Choosing N-representability conditions beyond P, Q and G: 10 electrons in 8 orbitals of methyl vinyl ether with its C1–O bond stretched to 1.80 Å

Methyl vinyl ether (C₃H₆O, SMILES COC=C, with its heavy atoms numbered from the left), with its C1–O bond stretched from 1.41 to 1.80 Å. Bond lengths in Å: O–C3 1.36; C3–C4 1.32. We keep 10 electrons in 8 atom-centred combinations of RHF/6-31G orbitals, and freeze the other 22. They are 1 = sp(O→C3), 2 = sp(C3→O), 3 = sp(O), 4 = sp(C1→O), 5 = sp(O→C1), 6 = p(O), 7 = p(C3), 8 = p(C4).

H = Σ h_pq E_pq + ½ Σ (pq|rs)(E_pq E_rs − δ_qr E_ps), where E_pq = a_p†a_q + b_p†b_q, and a and b annihilate up and down electrons. Our bounds are for this finite model, defined by these rounded integrals, with h_pq = h_qp, (pq|rs) = (qp|rs) = (rs|pq) and all others zero. Repulsion integrals under 8 were replaced by their mean field. All energies are in millihartree.
h11 = −6102, h22 = −4147, h33 = −5715, h44 = −3021, h55 = −5718, h66 = −5515, h77 = −3503, h88 = −2435, h12 = −512, h13 = −311, h14 = −88, h15 = −103, h23 = −186, h24 = −40, h25 = −119, h34 = −139, h35 = −221, h45 = −144, h67 = −72, h68 = 7, h78 = −112
(11|11) = 1065, (11|22) = 549, (11|33) = 728, (11|44) = 324, (11|55) = 800, (11|66) = 789, (11|77) = 398, (11|88) = 234, (22|22) = 785, (22|33) = 386, (22|44) = 240, (22|55) = 423, (22|66) = 426, (22|77) = 614, (22|88) = 316, (33|33) = 895, (33|44) = 315, (33|55) = 712, (33|66) = 735, (33|77) = 304, (33|88) = 207, (44|44) = 675, (44|55) = 400, (44|66) = 332, (44|77) = 212, (44|88) = 142, (55|55) = 901, (55|66) = 739, (55|77) = 329, (55|88) = 206, (66|66) = 791, (66|77) = 336, (66|88) = 211, (77|77) = 634, (77|88) = 332, (88|88) = 600
(12|12) = 16, (13|13) = 58, (15|15) = 77, (16|16) = 76, (23|23) = 12, (27|27) = 64, (35|35) = 79, (36|36) = 109, (45|45) = 10, (56|56) = 60
(11|13) = 70, (11|14) = 21, (11|15) = 22, (11|25) = 8, (11|34) = 14, (11|35) = −17, (11|45) = −21, (11|68) = 8, (11|78) = −9, (22|12) = 31, (22|13) = 38, (22|14) = 11, (22|15) = 14, (22|23) = −50, (22|24) = −14, (22|25) = −20, (22|35) = −20, (22|78) = −20, (33|12) = −21, (33|13) = −11, (33|14) = 15, (33|15) = −63, (33|23) = 42, (33|25) = 15, (33|34) = 17, (33|45) = −18, (33|67) = −12, (44|13) = −17, (44|15) = 13, (44|25) = 17, (44|34) = −20, (44|35) = 41, (55|12) = −11, (55|14) = 10, (55|15) = 38, (55|23) = 22, (55|25) = 24, (55|35) = 71, (55|45) = −8, (55|67) = −9, (66|12) = −8, (66|13) = 29, (66|14) = 13, (66|23) = 21, (66|25) = 14, (66|34) = 10, (66|35) = 27, (66|45) = −13, (66|67) = −8, (77|12) = 9, (77|13) = 26, (77|15) = 11, (77|23) = −39, (77|24) = −9, (77|25) = −15, (77|35) = −13, (77|78) = −13, (88|13) = 14, (88|23) = −9, (88|25) = −14, (88|35) = −14, (88|78) = −11
(13|15) = −9, (13|23) = −11, (13|25) = −8, (13|35) = −45, (15|23) = −9, (15|35) = 16, (16|27) = 17, (16|36) = 48, (16|56) = 24, (25|35) = 11, (26|27) = 10, (26|36) = 11, (27|36) = 12, (27|37) = −8, (36|56) = 37

How cheaply can we bound the energy E of the lowest singlet to within 0.3? The variational 2-RDM (two-electron reduced density matrix) lower bound, or bootstrap, is a semidefinite program. Its unknowns are the one- and two-body moments (expectation values), and it minimizes ⟨H⟩ under conditions that the true state meets. The moments that it finds, the minimizer, need not be those of any state. They can be taken real, and averaged over spin rotations and the changes of orbitals' signs that leave H unchanged. We start with the sum rules ⟨N⟩ = 10, ⟨E_pq N⟩ = 10⟨E_pq⟩ and ⟨S²⟩ = 0, and with ⟨O†O⟩ ≥ 0 for every O that removes two electrons (the P condition), adds two (Q) or moves one (G). At each step we try further conditions, going on to larger ones, up to a limit, if none gains much. We shortlist them by their results, and from that list keep the cheapest that meets the target, or else the cheapest that gains at least half as much as the best.

For orbital 1, say, α1 = a1†a1, β1 = b1†b1, α1′ = 1 − α1, n1 = E11, m1 = 2 − n1, q1 = n1 − 1, S1 is its spin, and z1 and s1 project on zero and single occupation. A configuration lists the number of electrons in each orbital. The upper bound comes from a trial state, here the lowest singlet eigenvector, at −28407.060. Its main configurations, with their weights rounded down, are 11211211 20.2%, 20211211 13.5%, 11202211 11.2%, 20202211 5.8%, 11211202 5.3%, 02211211 3.6%. Numbers are computed in floating point unless they are called proved. Proved bounds are rounded outwards. Unproved energies and gains can be off by 1 in their last digit, as we round them so that they add up. Working uses the printed numbers, an expectation value given without working uses the unrounded moments, and a 0 may be a small number rounded.

Step 1. P, Q and G give −28415.453, which leaves a gap of 8.393. We show a few of the moments, rounded, in units of 10⁻⁴. We mostly pick ones that differ a lot from the trial state's, or that a test below depends on.
moment | meaning | trial state | minimizer
S1·S7 | spin correlation of sp(O→C3) and p(C3) | −135 | −243
S1·S8 | spin correlation of sp(O→C3) and p(C4) | 108 | 206
S2·S7 | spin correlation of sp(C3→O) and p(C3) | 130 | 253
S5·S8 | spin correlation of sp(O→C1) and p(C4) | −18 | −110
E23 | an electron from sp(O) to sp(C3→O) | 57 | 71
E76 | an electron from p(O) to p(C3) | 3241 | 3350
E21q8 | an electron from sp(O→C3) to sp(C3→O), times excess electrons in p(C4) | 1034 | 1108
Against the trial state, the minimizer changes the terms of H that move no electrons by −10.28. Among the others, it saves most on moving an electron from p(O) to p(C3) (−2.65), then an electron from sp(O) to sp(C3→O) (−1.12), then an electron from sp(O) to sp(O→C3) (−0.89).

Erdahl's T1 condition is ⟨O†O + OO†⟩ ≥ 0 for any sum O of products of three annihilators. The three-body terms cancel. T2 is like T1, but for products of a creator followed by two annihilators. The negative eigenvalues of the whole T1 matrix, over spin orbitals, add up to −1684 in those units, with most weight on products of the orbitals 278 (7%), 178 (7%), 127 (5%) and 578 (4%). Those of T2 add up to −9891, led by 6†78 (2%), 7†78 (2%), 8†78 (2%) and 8†67 (2%).

To find the numbered tests, we scan thousands of simple inequalities at the minimizer, and pick a few that it breaks, favouring short ones with a large estimated gain. For contrast, we sometimes add one that it meets.

(1) This tests the amplitude for moving an electron from sp(O→C3) to sp(C3→O) with the T1 operators u = b2a7a8, v = b1a7a8 and w = a2b7a8, writing (u,v) for ⟨u†v + vu†⟩.
(u,u) = ⟨β2α7α8 + β2′α7′α8′⟩ = ⟨¼ + ¼ q2q7 + ¼ q2q8 + ¼ q7q8 − ⅓ S2·S7 − ⅓ S2·S8 + ⅓ S7·S8⟩ = 140
(v,v) = ⟨β1α7α8 + β1′α7′α8′⟩ = ⟨¼ + ¼ q1q7 + ¼ q1q8 + ¼ q7q8 − ⅓ S1·S7 − ⅓ S1·S8 + ⅓ S7·S8⟩ = 459
(w,w) = ⟨α2β7α8 + α2′β7′α8′⟩ = ⟨¼ + ¼ q2q7 + ¼ q2q8 + ¼ q7q8 − ⅓ S2·S7 + ⅓ S2·S8 − ⅓ S7·S8⟩ = 3083
(u,v) = ⟨−b2†b1 + b2†b1α7 + b2†b1α8⟩ = ⟨⅙ E21 + ⅓ E21q7 + ⅓ E21q8 + ⅙ E71E27 + ⅙ E81E28⟩ = 276
(u,w) = ⟨−a2†b7†b2a7⟩ = ⟨⅔ S2·S7⟩ = 169
(v,w) = ⟨−a2†b7†b1a7⟩ = ⟨−⅙ E21 − ⅙ E21q7 − ⅓ E71E27⟩ = 45
For O = 19u − 11v − w, (O,O) = 361(140) + 121(459) + 3083 − 418(276) − 38(169) + 22(45) = −11638, which is impossible. The trial state gives 5129.

T2′ extends T2 by letting each of its two squares add its own single annihilators, on any of the same orbitals, to O. Braces limit O to some orbitals. Three sets in braces give the orbitals for each of O's three factors. Doublet or quartet limits O to that spin. Three-positivity is ⟨O†O⟩ ≥ 0 for every O with terms of degree one and three, with the three-body moments as new unknowns.
A condition's cost is its number of Lagrange multipliers: one for an equation or inequality, and r(r + 1)/2 for each spin block with r rows, which makes 6304 for P, Q and G. Its least eigenvalue is that of its matrix at the current minimizer, in the moments' units, with a row for each distinct product of operators. Its gain is the rise in the bound when we add it and solve again. Higher moments are chosen to make the least eigenvalue as large as possible, even where kept conditions share them.
To search for good orbitals for a type of condition, we estimate the gains of many choices, solve with up to three of the most promising, and list the best. Other candidates may just take the orbitals of a numbered test. In all we solve with 12 conditions, and list 7.
condition | cost | least eigenvalue | gain
T1 on {7}{8}{1,2} | 13 | −39 | 0.306
T1 on {1,2,7,8} | 220 | −52 | 0.554
T2′ on {1,2}†{8}{6,7,8} | 220 | −36 | 0.585
quartet T1 on {1,2,3,5,6,7,8} | 630 | −19 | 0.438
T1 on {6,7,8}{6,7,8}{1,2,3,4} | 744 | −65 | 1.795
T1 on {1,2,6,7,8} | 875 | −60 | 1.520
three-positivity on {6,7,8} | 1094 | −42 | 0.568
We keep T1 on {6,7,8}{6,7,8}{1,2,3,4}, and the gap falls to 6.598.

Step 2.
moment | meaning | trial state | minimizer
s8 | p(C4) singly occupied | 6871 | 6882
S4·S7 | spin correlation of sp(C1→O) and p(C3) | 8 | −80
S5·S8 | spin correlation of sp(O→C1) and p(C4) | −18 | −141
E76 | an electron from p(O) to p(C3) | 3241 | 3311
E87m7 | an electron from p(C3) to p(C4), times holes in p(C3) | 4522 | 4483

The negative eigenvalues of T1 add up to −1028, led by 125 (5%), 124 (5%), 578 (4%) and 588 (4%). Those of T2 add up to −7230, led by 5†45 (2%), 4†45 (2%), 8†78 (2%) and 7†78 (2%).

(2) This tests the amplitude for moving an electron from p(C3) to p(C4) with the T1 operators u = a7a8b8, v = a7b7a8 and w = a6a8b8.
(u,u) = ⟨α7α8β8 + α7′α8′β8′⟩ = ⟨½ − ½ s8 + ½ q7q8⟩ = 223
(v,v) = ⟨α7β7α8 + α7′β7′α8′⟩ = ⟨½ − ½ s7 + ½ q7q8⟩ = 355
(w,w) = ⟨α6α8β8 + α6′α8′β8′⟩ = ⟨½ + ½ q8 − ½ s8 − ½ m6q8⟩ = 1886
(u,v) = ⟨b8†b7 − b8†b7α7 − b8†b7α8⟩ = ⟨−½ E87n8 + ½ E87m7⟩ = −286
(u,w) = ⟨−a7†a6 + a7†a6α8 + a7†a6β8⟩ = ⟨½ E76q8⟩ = 639
(v,w) = ⟨−a7†b7†b8a6⟩ = ⟨−½ E76E78⟩ = −742
For O = 8u + 4v − w, (O,O) = 64(223) + 16(355) + 1886 + 64(−286) − 16(639) − 8(−742) = −754, which is impossible. The trial state gives 457.

We can ask that a few orbitals have a positive reduced density matrix, with only the electron numbers and spins that the other orbitals can complete. Its higher moments are new unknowns, shared with any other condition on those orbitals. The Brillouin conditions are ⟨[H, E_pq]⟩ = 0, which holds in any eigenstate. A density matrix has a row for each allowed state.
We solve with 21 conditions, and list 12. From a long list like this one we also drop some at random, but never the best of all.
condition | cost | least eigenvalue | gain
Brillouin conditions | 28 | – | 0.002
T1 on {6,7,8} | 37 | −13 | 0.142
density matrix of {6,7,8} | 105 | −0.98 | 0.166
T1 on {2,4}{1,2,4}{1,3,4,5} | 328 | −29 | 0.386
T1 on {1,2,6,7,8} | 875 | −21 | 0.305
T1 on {1,2,3,4,5} | 875 | −36 | 0.674
density matrix of {1,2,4,5} | 902 | −1.2 | 1.358
T2 on {1,2,5}†{1,2,4}{1,4,5} | 1074 | −34 | 0.537
three-positivity on {1,2,5} | 1094 | −8.7 | 0.320
T2 on {1,2,4,5}†{2,4,5}{1,2,4,5} | 2130 | −43 | 0.852
T2′ on {1,2,3,4,5}†{1,5}{1,2,4} | 2470 | −38 | 1.093
T1 on {1,2,3,4,5,7} | 2695 | −36 | 0.819
We keep the density matrix of {1,2,4,5}, and the gap falls to 5.240.

Step 3.
moment | meaning | trial state | minimizer
q7 | excess electrons in p(C3) | 52 | 65
q8 | excess electrons in p(C4) | 1079 | 1111
S4·S7 | spin correlation of sp(C1→O) and p(C3) | 8 | −136
S5·S8 | spin correlation of sp(O→C1) and p(C4) | −18 | −189
E76 | an electron from p(O) to p(C3) | 3241 | 3307

The negative eigenvalues of T1 add up to −758, led by 578 (6%), 124 (5%), 588 (5%) and 788 (5%). Those of T2 add up to −5440, led by 7†78 (2%), 5†45 (2%), 8†78 (2%) and 6†78 (2%).

(3) X = q7 + q8, the electrons in p(C3) and p(C4) less 2, takes integer values, so X² ≥ X.
⟨X⟩ = ⟨q7 + q8⟩ = 65 + 1111 = 1176
⟨X²⟩ = ⟨2 − s7 − s8 + 2 q7q8⟩ = 20000 − 6626 − 6882 + 2(−2671) = 1150
⟨½X(X − 1)⟩ = ½(1150) − ½(1176) = −13, which is impossible. The trial state gives 12.

(4) An odd number of electrons in p(O), p(C3) and p(C4) leaves a net spin. With Y = m6 + q7 + q8 − 1 and T = S6 + S7 + S8, Y + 2Tz is odd, so its square is at least 1, and averaging over rotations gives 3Y² + 4T² ≥ 3.
⟨Y²⟩ = ⟨3 − m6 − 2 q7 − 2 q8 + 2 z6 − s7 − s8 + 2 m6q7 + 2 m6q8 + 2 q7q8⟩ = 9938
⟨T²⟩ = ⟨¾ s6 + ¾ s7 + ¾ s8 + 2 S6·S7 + 2 S6·S8 + 2 S7·S8⟩ = 67
⟨3Y² + 4T² − 3⟩ = 3(9938) + 4(67) − 30000 = 82, so it holds. The trial state gives 329.

We solve with 18 conditions, and list 12.
condition | cost | least eigenvalue | gain
density matrix of {7,8} | 15 | −2.0 | 0.057
T2 on {1,3,4,5}†{7,8}{6,7,8} | 606 | −35 | 0.275
T2′ on {5,6,8}†{4,7,8}{4,7,8} | 748 | −11 | 0.094
three-positivity on {6,7,8} | 1094 | −8.1 | 0.247
density matrices of {4,6,7,8} and {5,6,7,8} | 1804 | −0.71 | 0.905
three-positivity on {4,6,7,8} | 5732 | −19 | 0.704
T2 on {4,5,6,7,8}†{6,7,8}{4,5,6,7,8} | 6600 | −85 | 0.468
T1 on {1,2,3,5,6,7,8} | 6958 | −26 | 1.046
T2′ on {1,2,6,7,8} | 10455 | −30 | 0.746
quartet T2 on {1,2,3,5,6,7,8}†{1,4,5,6,7,8}{2,4,5,6,7,8} | 10878 | −35 | 1.107
all of T1 | 15792 | −39 | 1.864
T2′ on {1,4,5,6,7,8}†{5,6,8}{1,4,5,7,8} | 16824 | −123 | 0.843
We keep T1 on {1,2,3,5,6,7,8}, and the gap falls to 4.194.

Step 4.
moment | meaning | trial state | minimizer
S4·S7 | spin correlation of sp(C1→O) and p(C3) | 8 | −104
S5·S7 | spin correlation of sp(O→C1) and p(C3) | −11 | 95
S5·S8 | spin correlation of sp(O→C1) and p(C4) | −18 | −156
E13 | an electron from sp(O) to sp(O→C3) | 6 | 21
E76 | an electron from p(O) to p(C3) | 3241 | 3310
Against the trial state, the minimizer changes the terms of H that move no electrons by −4.53. Among the others, it saves most on moving an electron from p(O) to p(C3) (−1.77), then an electron from sp(O) to sp(O→C3) (−0.94), then an electron from sp(O) to sp(C1→O) (−0.72).

The negative eigenvalues of T1 add up to −397, led by 588 (7%), 124 (5%), 578 (5%) and 445 (4%). Those of T2 add up to −3902, led by 8†78 (3%), 5†45 (3%), 7†88 (2%) and 7†78 (2%).

We solve with 9 conditions, and list 7.
condition | cost | least eigenvalue | gain
Brillouin conditions | 28 | – | 0.006
three-positivity on {6,7,8} | 1094 | −0.20 | 0.000
density matrices of {4,6,7,8} and {5,6,7,8} | 1804 | −0.58 | 0.481
T1 on {2,7,8}{1,2,4,5,6,8}{1,4,5,6,7,8} | 4774 | −22 | 0.137
all of T1 | 15792 | −28 | 0.818
T2′ on {1,4,5,6,7,8}†{5,7,8}{1,4,6,7,8} | 16824 | −140 | 0.541
T2′ on {1,4,5,6,7,8}†{2,4,5,7,8}{1,2,4,6,7,8} | 46041 | −155 | 1.416
The last addition has cut the gain of three-positivity on {6,7,8} from 0.247 to 0.000. We keep all of T1, and the gap falls to 3.376.

Step 5.
moment | meaning | trial state | minimizer
S4·S8 | spin correlation of sp(C1→O) and p(C4) | 19 | 82
S5·S7 | spin correlation of sp(O→C1) and p(C3) | −11 | 47
S5·S8 | spin correlation of sp(O→C1) and p(C4) | −18 | −106
E13 | an electron from sp(O) to sp(O→C3) | 6 | 18
E76 | an electron from p(O) to p(C3) | 3241 | 3290

The negative eigenvalues of T2 add up to −1711, led by 5†45 (2%), 8†78 (2%), 7†88 (2%) and 7†78 (2%).

A triangle inequality says that the probabilities of an occupation pattern on three spin orbitals and of its opposite have a nonnegative sum.
condition | cost | least eigenvalue | gain
all triangle inequalities | 1120 | 3.9 | 0.000
three-positivity on {4,5,6,7,8} | 21330 | −31 | 0.384
T2 on {1,4,5,6,7,8}†{4,5,6,7,8}{1,2,4,6,7,8} | 42240 | −32 | 0.430
T2′ on {1,4,5,6,7,8}†{2,4,5,7,8}{1,2,4,6,7,8} | 46041 | −47 | 0.884
We keep T2′ on {1,4,5,6,7,8}†{2,4,5,7,8}{1,2,4,6,7,8}, and the gap falls to 2.492.

Step 6.
moment | meaning | trial state | minimizer
S4·S7 | spin correlation of sp(C1→O) and p(C3) | 8 | −6
S5·S7 | spin correlation of sp(O→C1) and p(C3) | −11 | 2
S5·S8 | spin correlation of sp(O→C1) and p(C4) | −18 | −42
E13 | an electron from sp(O) to sp(O→C3) | 6 | 28
E43 | an electron from sp(O) to sp(C1→O) | 22 | 63

The whole T1 matrix has hardly any negative part. The negative eigenvalues of T2 add up to −670, led by 3†38 (2%), 3†37 (2%), 1†12 (2%) and 3†12 (2%).

condition | cost | least eigenvalue | gain
all triangle inequalities | 1120 | 4.7 | 0.000
quartet T1 | 1596 | 0 | 0.000
three-positivity on {1,2,3,4,5} | 21330 | −7.9 | 0.625
T2 on {1,4,5,6,7,8}†{4,5,6,7,8}{1,2,4,6,7,8} | 42240 | −0.64 | 0.002
We keep three-positivity on {1,2,3,4,5}, and the gap falls to 1.867.

In one more step we solve with 2 conditions, but the one that we would keep narrows the gap by only 7%. We stop without it.

These six additions cost 91767, and fall short of the target. Leaving out each addition in turn would lose 0.000, 0.025, 0.000, 0.147, 0.793 and 0.625. For comparison, P, Q and G would leave 3.923 with all of T1 at a cost of 15792, or 0.288 with all of T2′ at a cost of 164856.

For the conditions that we kept, the Lagrange multipliers write H as a constant plus terms with nonnegative expectation values (a sum-of-squares certificate, too long to print). Rounding them and the trial state, checking in exact arithmetic and rounding the result outwards proves −28408.927 ≤ E ≤ −28407.060.
Evaluating the certificate in the trial state shows where the remaining gap is, rounded so as to add up: 0.101 in Q, 0.711 in G, 0.054 in the density matrix of {1,2,4,5}, 0.248 in all of T1, 0.530 in T2′ on {1,4,5,6,7,8}†{2,4,5,7,8}{1,2,4,6,7,8} and 0.223 in three-positivity on {1,2,3,4,5}. The other conditions have under 0.001 each.